Bounds on He₄H₂⁸⁺ (line, R = 1.25 bohr) carried over from other molecules

Two electrons move in the continuum around fixed nuclei: He(1), He(2), H(1), He(3), He(4) and H(2) lie on a line in that order, with spacing R, where R = 1.25. In atomic units Ĥ = h₁ + h₂ + 1/r₁₂, with h = −∇²/2 − 2/r_He(1) − 2/r_He(2) − 1/r_H(1) − 2/r_He(3) − 2/r_He(4) − 1/r_H(2). Energies omit the nuclear repulsion, 3·2/1.25 + 2·4/1.25 + 3·2/2.5 + 4/2.5 + 1/3.75 + 2·4/3.75 + 2/5 + 4/5 + 2/6.25 = 19.12. The point group is C∞v, of whose rotations about the z axis only multiples of 45° are used to sort the states. How well do certified results for other charges and sizes bound the energy E of its lowest singlet and triplet, with no new integral?

Bounds are rounded outwards (lower ones down, upper ones up), with L/κ and its weighted sum rounded down and the cost of missing charge up. Percentages come from the printed numbers.

Let another molecule have the certified lower bound L, and fit on some of these centres when enlarged κ times. Scaling gives κT − ΣZ/r + 1/r₁₂ ≥ L/κ with its charges Z, where T is the kinetic energy. From a library of solved molecules of comparable charge and size, a linear program picks some, with weights w that use no more repulsion than Ĥ has (Σw ≤ 1), and leave a share t = 1 − Σwκ ≥ 0 of T. If charges totalling z are missing once w is rounded down, they and tT are bounded like a hydrogenic atom, which costs z²/t for singlets and 5z²/(8t) for triplets. Then E is at least Σ wL/κ less that cost. Each row names a molecule, its charges and the centres that it is put on, and κ is the first two centres' distance here over that in the molecule (rounded up if irrational).

singlets of diatomics | L | κ | Z at He(1) | Z at He(2) | Z at H(1) | Z at He(3) | Z at He(4) | Z at H(2) | L/κ | w
Li₂⁴⁺ (3, 3) on He(3), He(4) | −11.539 | 1.25/2 = 0.625 | 0 | 0 | 0 | 3 | 3 | 0 | −18.463 | 4/21
C₂¹⁰⁺ (6, 6) on He(1), He(2) | −44.857 | 1.25/1.25 = 1 | 6 | 6 | 0 | 0 | 0 | 0 | −44.857 | 1/3
C₂¹⁰⁺ (6, 6) on He(3), He(4) | −44.857 | 1.25/1.25 = 1 | 0 | 0 | 0 | 6 | 6 | 0 | −44.857 | 1/14
N₂¹²⁺ (7, 7) on H(1), He(4) | −57.682 | 2.5/1.5 = 5/3 | 0 | 0 | 7 | 0 | 7 | 0 | −34.610 | 1/7
N₂¹²⁺ (7, 7) on He(3), H(2) | −57.682 | 2.5/1.5 = 5/3 | 0 | 0 | 0 | 7 | 0 | 7 | −34.610 | 1/7
weighted sum |  | 1 | 2 | 2 | 1 | 2 | 2 | 1 | −31.5618 | 37/42

No charge is missing, so E ≥ −31.5618.

singlets of up to five centres | L | κ | Z at He(1) | Z at He(2) | Z at H(1) | Z at He(3) | Z at He(4) | Z at H(2) | L/κ | w
Be₄¹⁴⁺ (4, 4, 4, 4) on He(1), He(2), He(3), He(4) | −35.017 | 1.25/0.8 = 1.5625 | 4 | 4 | 0 | 4 | 4 | 0 | −22.411 | 0.304
Be₄¹⁴⁺ (4, 4, 4, 4) on He(2), H(1), He(4), H(2) | −35.017 | 1.25/0.8 = 1.5625 | 0 | 4 | 4 | 0 | 4 | 4 | −22.411 | 0.059
LiHe₂H⁶⁺ (3, 1, 2, 2) on He(1), He(2), H(1), He(3) | −9.972 | 1.25/2 = 0.625 | 3 | 1 | 2 | 2 | 0 | 0 | −15.956 | 0.054
LiHe₂H⁶⁺ (3, 1, 2, 2) on H(2), He(4), He(3), H(1) | −9.972 | 1.25/2 = 0.625 | 0 | 0 | 2 | 2 | 1 | 3 | −15.956 | 0.09
LiHe₂H⁶⁺ (3, 2, 1, 2) on He(1), He(2), H(1), He(3) | −10.540 | 1.25/2 = 0.625 | 3 | 2 | 1 | 2 | 0 | 0 | −16.864 | 0.018
HeH₄⁴⁺ (2, 1, 1, 1, 1) on He(1), He(2), H(1), He(3), He(4) | −5.188 | 1.25/2 = 0.625 | 2 | 1 | 1 | 1 | 1 | 0 | −8.301 | 0.245
HeH₄⁴⁺ (2, 1, 1, 1, 1) on H(2), He(4), He(3), H(1), He(2) | −5.188 | 1.25/2 = 0.625 | 0 | 1 | 1 | 1 | 1 | 2 | −8.301 | 0.209
Be₂⁶⁺ (4, 4) on He(1), H(2) | −18.805 | 6.25/2.5 = 2.5 | 4 | 0 | 0 | 0 | 0 | 4 | −7.522 | 0.018
weighted sum |  | 0.9971875 | 1.994 | 1.996 | 0.996 | 1.994 | 1.996 | 0.996 | −14.6405 | 0.997

With z = 0.006 + 0.004 + 0.004 + 0.006 + 0.004 + 0.004 and t = 0.0028125, E ≥ −14.6405 − 0.2788 = −14.9193.

singlets of up to six centres | L | κ | Z at He(1) | Z at He(2) | Z at H(1) | Z at He(3) | Z at He(4) | Z at H(2) | L/κ | w
He₄H⁷⁺ (2, 2, 1, 2, 2) on He(1), He(2), H(1), He(3), He(4) | −11.308 | 1.25/1.25 = 1 | 2 | 2 | 1 | 2 | 2 | 0 | −11.308 | 0.5
He₅H⁹⁺ (2, 2, 2, 1, 2, 2) on H(2), He(4), He(3), H(1), He(2), He(1) | −12.810 | 1.25/1.25 = 1 | 2 | 2 | 1 | 2 | 2 | 2 | −12.810 | 0.5
weighted sum |  | 1 | 2 | 2 | 1 | 2 | 2 | 1 | −12.0590 | 1

No charge is missing, so E ≥ −12.0590. From above, the library's best singlet trial function for this shape, that of He₅H⁹⁺ (2, 2, 2, 1, 2, 2) on H(2), He(4), He(3), H(1), He(2), He(1), with κ = 1, has T ≤ 3.957, 1/r₁₂ ≤ 0.488 and Σ1/r ≥ 1.025 at H(2), 2.163 at He(4), 2.101 at He(3), 1.369 at H(1), 1.692 at He(2) and 0.954 at He(1), so E ≤ 3.957 + (0.488 − 1.025 − 2·2.163 − 2·2.101 − 1.369 − 2·1.692 − 2·0.954) ≤ −11.769.

triplets of diatomics | L | κ | Z at He(1) | Z at He(2) | Z at H(1) | Z at He(3) | Z at He(4) | Z at H(2) | L/κ | w
BeLi⁵⁺ (4, 3) on He(4), He(3) | −15.518 | 1.25/2 = 0.625 | 0 | 0 | 0 | 3 | 4 | 0 | −24.829 | 1/39
BeLi⁵⁺ (4, 3) on He(4), H(2) | −15.518 | 1.25/2 = 0.625 | 0 | 0 | 0 | 0 | 4 | 3 | −24.829 | 11/39
C₂¹⁰⁺ (6, 6) on He(1), He(2) | −44.837 | 1.25/1.25 = 1 | 6 | 6 | 0 | 0 | 0 | 0 | −44.837 | 1/6
C₂¹⁰⁺ (6, 6) on He(3), He(4) | −44.837 | 1.25/1.25 = 1 | 0 | 0 | 0 | 6 | 6 | 0 | −44.837 | 5/39
N₂¹²⁺ (7, 7) on He(1), H(1) | −57.681 | 2.5/1.5 = 5/3 | 7 | 0 | 7 | 0 | 0 | 0 | −34.609 | 1/7
N₂¹²⁺ (7, 7) on He(2), He(3) | −57.681 | 2.5/1.5 = 5/3 | 0 | 7 | 0 | 7 | 0 | 0 | −34.609 | 1/7
N₂¹²⁺ (7, 7) on He(3), H(2) | −57.681 | 2.5/1.5 = 5/3 | 0 | 0 | 0 | 7 | 0 | 7 | −34.609 | 0.02
weighted sum |  | 907/910 | 2 | 2 | 1 | 1291/650 | 2 | 641/650 | −31.4414 | 6199/6825

With z = 9/650 + 9/650 and t = 3/910, E ≥ −31.4414 − 0.1454 = −31.5868.

triplets of up to five centres | L | κ | Z at He(1) | Z at He(2) | Z at H(1) | Z at He(3) | Z at He(4) | Z at H(2) | L/κ | w
Be₄¹⁴⁺ (4, 4, 4, 4) on He(1), He(2), He(3), He(4) | −35.015 | 1.25/0.8 = 1.5625 | 4 | 4 | 0 | 4 | 4 | 0 | −22.410 | 0.288
Be₄¹⁴⁺ (4, 4, 4, 4) on He(2), H(1), He(4), H(2) | −35.015 | 1.25/0.8 = 1.5625 | 0 | 4 | 4 | 0 | 4 | 4 | −22.410 | 0.054
LiHe₂H⁶⁺ (3, 1, 2, 2) on He(1), He(2), H(1), He(3) | −9.888 | 1.25/2 = 0.625 | 3 | 1 | 2 | 2 | 0 | 0 | −15.821 | 0.028
LiHe₂H⁶⁺ (3, 1, 2, 2) on H(2), He(4), He(3), H(1) | −9.888 | 1.25/2 = 0.625 | 0 | 0 | 2 | 2 | 1 | 3 | −15.821 | 0.095
HeH₄⁴⁺ (2, 1, 1, 1, 1) on He(1), He(2), H(1), He(3), He(4) | −5.118 | 1.25/2 = 0.625 | 2 | 1 | 1 | 1 | 1 | 0 | −8.189 | 0.095
HeH₄⁴⁺ (2, 1, 1, 1, 1) on H(2), He(4), He(3), H(1), He(2) | −5.118 | 1.25/2 = 0.625 | 0 | 1 | 1 | 1 | 1 | 2 | −8.189 | 0.18
He₃H₂⁶⁺ (2, 1, 2, 1, 2) on He(2), H(1), He(3), He(4), H(2) | −8.359 | 1.25/1.5 = 5/6 | 0 | 2 | 1 | 2 | 1 | 2 | −10.031 | 0.066
LiH₄⁵⁺ (3, 1, 1, 1, 1) on He(1), He(2), H(1), He(3), He(4) | −8.788 | 1.25/1.5 = 5/6 | 3 | 1 | 1 | 1 | 1 | 0 | −10.546 | 0.19
weighted sum |  | 4783/4800 | 1.996 | 1.993 | 0.993 | 1.995 | 1.994 | 0.993 | −14.5280 | 0.996

With z = 0.004 + 0.007 + 0.007 + 0.005 + 0.006 + 0.007 and t = 17/4800, E ≥ −14.5280 − 0.2288 = −14.7568.

triplets of up to six centres | L | κ | Z at He(1) | Z at He(2) | Z at H(1) | Z at He(3) | Z at He(4) | Z at H(2) | L/κ | w
He₄H⁷⁺ (2, 2, 1, 2, 2) on He(1), He(2), H(1), He(3), He(4) | −11.286 | 1.25/1.25 = 1 | 2 | 2 | 1 | 2 | 2 | 0 | −11.286 | 0.5
He₅H⁹⁺ (2, 2, 2, 1, 2, 2) on H(2), He(4), He(3), H(1), He(2), He(1) | −12.762 | 1.25/1.25 = 1 | 2 | 2 | 1 | 2 | 2 | 2 | −12.762 | 0.5
weighted sum |  | 1 | 2 | 2 | 1 | 2 | 2 | 1 | −12.0240 | 1

No charge is missing, so E ≥ −12.0240. From above, the library's best triplet trial function for this shape, that of He₅H⁹⁺ (2, 2, 2, 1, 2, 2) on H(2), He(4), He(3), H(1), He(2), He(1), with κ = 1, has T ≤ 4.201, 1/r₁₂ ≤ 0.312 and Σ1/r ≥ 0.905 at H(2), 1.913 at He(4), 1.754 at He(3), 1.333 at H(1), 2.170 at He(2) and 1.224 at He(1), so E ≤ 4.201 + (0.312 − 0.905 − 2·1.913 − 2·1.754 − 1.333 − 2·2.170 − 2·1.224) ≤ −11.847.

Solving this system directly shows the losses. In brackets is each bound's distance from the direct upper bound, relative to the ionization energy (the ion's ground energy, from a separate trial function, less this level's upper bound: −6.306 + 11.988 = 5.682 for ¹Σ⁺, −6.306 + 11.969 = 5.663 for ³Σ⁺):

spin | direct enclosure | direct, without electron repulsion | carried lower bounds | carried upper bound
singlet | [−11.99340, −11.98856] | −12.638 (11%) | −31.5618 (344%), −14.9193 (52%), −12.0590 (1.2%) | −11.769 (3.9%)
triplet | [−11.97045, −11.96929] | −12.340 (6.5%) | −31.5868 (346%), −14.7568 (49%), −12.0240 (0.97%) | −11.847 (2.2%)